Ground state of 7 logarithmic charges on the interval (0, 1) beside 2 fixed charges

7 classical unit charges move on the interval (0, 1), with the pair energy −ln|x − x′|. Each also has the energy U(x) = −(1/2) ln|x| − (3/2) ln|x − 1|, from a charge 1/2 fixed at 0 and a charge 3/2 fixed at 1. Find the lowest energy E₀, and how close small clusters come to it from below.

Bounds are rounded outwards (lower ones down, upper ones up). Gaps come from the printed bounds.

With the order fixed, every term is convex, so the energy lies above its tangent plane and a stationary point is that sector's minimum. Following Stieltjes, let y = Π(x − x_i). The force on x_i from the other mobile charges is y″/(2y′), and must equal U′ = −(1/2)/x − (3/2)/(x − 1). So (x² − x)y″ + (4x − 1)y′ vanishes at all 7 zeros of y, and is a multiple of y. The leading power fixes the factor as 70.

The operator acts as x ↦ 4x − 1, x² ↦ 10x² − 4x, x³ ↦ 18x³ − 9x², x⁴ ↦ 28x⁴ − 16x³, x⁵ ↦ 40x⁵ − 25x⁴, x⁶ ↦ 54x⁶ − 36x⁵, x⁷ ↦ 70x⁷ − 49x⁶. Matching powers from the top, each coefficient is the one before times −49/16, −6/5, −25/42, −4/13, −3/20, −2/33, −1/70, so y is proportional to the shifted Jacobi polynomial 11440x⁷ − 35035x⁶ + 42042x⁵ − 25025x⁴ + 7700x³ − 1155x² + 70x − 1, with zeros at 0.02, 0.103, 0.241, 0.414, 0.6, 0.774, 0.911.

The energy needs only symmetric functions. The discriminant Π(x_i − x_j)² is 2⁻³²·3¹²·5⁻⁶·7⁷·11⁻⁷·13⁻⁹, while |y(0)| = 2⁻⁴·5⁻¹·11⁻¹·13⁻¹ and |y(1)| = 2⁻²·3²·5⁻¹·11⁻¹·13⁻¹. So
E₀ = 21 ln 2 − 9 ln 3 + 5 ln 5 − 3.5 ln 7 + 5.5 ln 11 + 6.5 ln 13,
which lies between 35.765679 and 35.765680.

Cluster bounds, for comparison. Averaging over all subsets of m charges, E is 42/(m(m − 1)) times the mean energy of a subset in the weaker field tU, with t = (m − 1)/6. The same equation gives a subset's minimum. The last column is the gap per pair, relative to the unit coupling.
m | t | polynomial | best positions | minimum | factor | lower bound | gap
2 | 1/6 | 160x² − 140x + 7 | 0.053, 0.822 | 0.96889 | 21 | 20.346 | 73%
3 | 1/3 | 1040x³ − 1365x² + 420x − 14 | 0.038, 0.412, 0.862 | 3.96829 | 7 | 27.778 | 38%
4 | 1/2 | 256x⁴ − 448x³ + 240x² − 40x + 1 | 0.03, 0.25, 0.587, 0.883 | 8.91919 | 7/2 | 31.217 | 22%
5 | 2/3 | 138736x⁵ − 303485x⁴ + 230230x³ − 70840x² + 7700x − 154 | 0.026, 0.173, 0.414, 0.68, 0.896 | 15.85504 | 21/10 | 33.295 | 12%
6 | 5/6 | … | 0.022, 0.13, 0.308, 0.524, 0.736, 0.905 | 24.79862 | 7/5 | 34.718 | 5.0%